The hyperfine ground state of an organic radical with 13 nuclei

A spin 1/2, S₁, has H = Σ A S₁·I (model values, MHz) with 2 × ¹⁹F (I = 1/2, A = 5), 4 × ¹H (I = 1/2, A = 2), 1 × ¹H (I = 1/2, A = 1), 2 × ¹⁴N (I = 1, A = −12) and 4 × ¹⁴N (I = 1, A = −24). Bound the lowest energy E₀.

Bounds are rounded outwards (lower ones down, upper ones up), term by term in the sums for δ. Errors come from the printed bounds.

E₀ is at least the sum of the minima of H's parts, and for spins a ≤ b a dot product lies between −a(b+1) and ab. Nucleus by nucleus, E₀ ≥ −2×5×(1/2)×(1/2 + 1) − 4×2×(1/2)×(1/2 + 1) − 1×(1/2)×(1/2 + 1) − 2×12×(1/2)×1 − 4×24×(1/2)×1 = −74.25.

Call the groups' total spins S₂ to S₆. A star of bonds has no sign problem, so by Perron–Frobenius the ground state has each at its largest size, K = 2×1/2 = 1 for S₂, 4×1/2 = 2 for S₃, 1/2 for S₄, 2×1 = 2 for S₅ and 4×1 = 4 for S₆. Lieb–Mattis gives its total spin, S = |1 + 2 + 1/2 − 2 − 4 − 1/2| = 3. The collinear state gives E₀ ≤ −(1/2)×(5×1 + 2×2 + 1×1/2 + 12×2 + 24×4) = −64.75, and group by group E₀ ≥ −5×(1/2)×(1 + 1) − 2×(1/2)×(2 + 1) − 1×(1/2)×(1/2 + 1) − 12×(1/2)×2 − 24×(1/2)×4 = −68.75.

Slice the couplings into nested layers, each with one coupling to a sum of spins S(…):
  3 S₁·S₂ ≥ −3×(1/2)×(1 + 1) = −3
  S₁·S(2,3) ≥ −1×(1/2)×(3 + 1) = −2
  S₁·S(2,3,4) ≥ −1×(1/2)×(7/2 + 1) = −2.25
  −12 S₁·S₅ ≥ −12×(1/2)×2 = −12
  −24 S₁·S₆ ≥ −24×(1/2)×4 = −48
So E₀ ≥ −67.25.

The negative couplings give at least −60, and the positive ones can be treated better. For spin 1/2 and A > 0 the ground state has every group up and the central spin down, mixed with single flip-flops. Its energy is −ΣAK/2 − δ, where the secular equation reads δ = Σ A²K/(2ΣAK + 2δ − A). Here 2ΣAK = 19 and A²K = 5²×1 = 25, 2²×2 = 8, 1²×1/2 = 0.5. The right side falls with δ, so upper and lower bounds alternate, starting from half the largest A:
  δ ≤ 2.5 gives δ ≥ 25/19 + 8/22 + 0.5/23 ≥ 1.315 + 0.363 + 0.021 = 1.699
  δ ≥ 1.699 gives δ ≤ 25/17.398 + 8/20.398 + 0.5/21.398 ≤ 1.437 + 0.393 + 0.024 = 1.854
  δ ≤ 1.854 gives δ ≥ 25/17.708 + 8/20.708 + 0.5/21.708 ≥ 1.4117 + 0.3863 + 0.023 = 1.821
  δ ≥ 1.821 gives δ ≤ 25/17.642 + 8/20.642 + 0.5/21.642 ≤ 1.4171 + 0.3876 + 0.0232 = 1.8279
So E₀ ≥ −60 − (19/4 + 1.8279) = −66.5779.

From above, couple spins of sizes a and b to c (a ⊗ b → c), step by step. In a coupled state Sᵢ acts as gᵢS(X) (projection theorem), with g = 1 at first. Joining X to Y adds the energy G times the product S(X)·S(Y), where G = Σ A gᵢgⱼ over the bonds between them:
  Align S(1,5,6) to 13/2: g = 1/13 for spin 1/2, 4/13 for spin 2 and 8/13 for spin 4, inner bonds −12×1 − 24×2 = −60.
  Align S(2,3,4) to 7/2: g = 1/7 for spin 1/2, 2/7 for spin 1 and 4/7 for spin 2.
  S(1,5,6) with S(2,3,4), 13/2 ⊗ 7/2 → 3: product (12 − 48.75 − 15.75)/2 = −26.25, G = 5×(1/13)×(2/7) + 2×(1/13)×(4/7) + 1×(1/13)×(1/7) = 19/91, energy −285/52.
So E₀ ≤ −60 − 285/52 = −3405/52, with S = 3.

Diagonalizing 221 states certifies −65.5634 ≤ E₀ ≤ −65.5633 MHz. Measured from the upper end, and relative to the 0.8133 that it gains below the collinear state, the errors are 1068% for nuclei, 392% for groups, 207% for layers, 125% for δ and 10% for the coupled state. At total Sᶻ = 3, ⟨Sᶻ⟩ ≈ 0.423 for S₁, −0.749 for S₂, −1.499 for S₃, −0.375 for S₄, 1.751 for S₅ and 3.449 for S₆.